Is NaSK linear or bent?

Let ρ be the departure of the Na–S–K angle of NaSK from 180°, in radians, and model the bend as motion in a whole plane with radius ρ. In cm⁻¹,

H = −0.482∇² + V, V = −101.8ρ² + 114.3ρ⁴ + 80.8ρ⁶.

V was fitted to MP2/def2-TZVPP energies along a relaxed scan to ρ = 1.4 (rms error under 0.5 cm⁻¹), and K = 0.482 comes from the mass-weighted length of that path's inner part; the rounded numbers define H. Its levels E(n, ℓ) have n radial nodes and angular momentum ℓ. Bound γ = 1 − 4[E(0,1) − E(0,0)]/[E(1,0) − E(0,0)], which is −1 for a harmonic linear molecule and +1 for a rigidly bent one. All claims are about this model, not about experiment.

Bounds, including derived ones, are rounded outwards (lower ones down, upper ones up). Slacks come from the printed numbers.

V is lowest, −18.243, at an angle of 147.1°. Put t = ρ². The uncertainty relation in sector ℓ is ⟨−∇²⟩⟨t⟩ ≥ (ℓ + 1)², so a line under V(t) gives a bound. V exceeds its tangent at t = b by (114.3 + 161.6b + 80.8t)(t − b)². For ℓ = 0, b = 0.34 gives −19.56 + 2√(0.482·3.94544), so E(0,0) ≥ −16.9. For ℓ = 1, b = 0.366 gives −23.23 + 4√(0.482·14.338534), so E(0,1) ≥ −12.8. For ℓ = 2, b = 0.4 gives −28.63 + 6√(0.482·28.424), so E(0,2) ≥ −6.5.

From above, the radial function ρ^p exp(−kt) has ⟨tʲ⟩ = (p + 1)…(p + j)/(2k)ʲ and kinetic energy 2Kk(1 + ℓ²/p), or 2Kk at ℓ = 0. For ℓ = 0, p = 2 and k = 5.55 give kinetic energy 5.35 and ⟨V⟩ = −27.51 + 11.13 + 3.54, so E(0,0) ≤ −7.4. For ℓ = 1, p = 3 and k = 6.56 give kinetic energy 8.432 and ⟨V⟩ = −31.037 + 13.280 + 4.293, so E(0,1) ≤ −5.03. For ℓ = 2, p = 4 and k = 7.27 give kinetic energy 14.017 and ⟨V⟩ = −35.007 + 16.220 + 5.520, so E(0,2) ≤ 0.75.

Barta's bound, the least local energy Hψ/ψ of a nodeless radial function, can follow the shape of V. The function exp(−17.57t)(1 + 1.06t)^20 has local energy

(−6.99864 − 55.3901t + 197.234t² − 460.014t³ + 299.723t⁴ + 90.7869t⁵)/(1 + 1.06t)²,

which dips to −9.131 at t = 0.16 and −9.141 at t = 0.46. The table gives its minimum, checked by Sturm's theorem, and each bound's slack, which is its distance to the opposite bound in the last row of the final table, relative to the zero-point energy 9.382.

ℓ | Barta's function | bound | slack | slack of the tangent | slack from above
0 | exp(−17.57t)(1 + 1.06t)^20 | −9.15 | 3.1% | 86% | 16%
1 | ρ exp(−26.852t)(1 + 0.509t)^55 | −5.86 | 1.3% | 75% | 7.6%
2 | ρ² exp(−27.15t)(1 + 0.451t)^60 | 0.13 | 1.8% | 72% | 4.8%

E(1,0) has a node, so Barta's bound does not reach it. Write V = −128.0748784 + 200.10224ρ² + (233.884 + 80.8ρ²)(ρ² − 0.74)², and replace the square of R = ρ² − 0.74 by RPR ≤ R², where P projects on N states of the oscillator in front (and likewise for ρR, with ρ times those states), as Bazley and Fox do. That lowers every level and leaves a finite matrix. With Ritz values from above, in N + 2 states:

N | E(0,0) | E(0,1) | E(0,2) | E(1,0) | γ | time
2 | [−30, −8] | [−13.5, −5.7] | [−1.4, 0.4] | [−3, 10] | [−19, 1] | 10 ms
4 | [−9.10, −8.85] | [−5.92, −5.74] | [0.199, 0.299] | [7.90, 8.60] | [0.19, 0.34] | 10 ms
6 | [−8.8639, −8.8610] | [−5.7455, −5.7417] | [0.2947, 0.2975] | [8.558, 8.569] | [0.2830, 0.2852] | 10 ms
8 | [−8.861256, −8.861178] | [−5.74190, −5.74178] | [0.297389, 0.297468] | [8.56733, 8.56767] | [0.284052, 0.284115] | 20 ms

So in this model NaSK is quasi-linear, on the bent side. Its ground level lies below the barrier to linearity, by about 8.86 cm⁻¹. E(1,0) − E(0,2), which is zero for an oscillator, lies in [8.2698, 8.2703].

Gaps and ratios use the printed bounds unless stated. Intermediate decimals and uncertified values are each rounded from full precision. The verdict uses the row N = 8.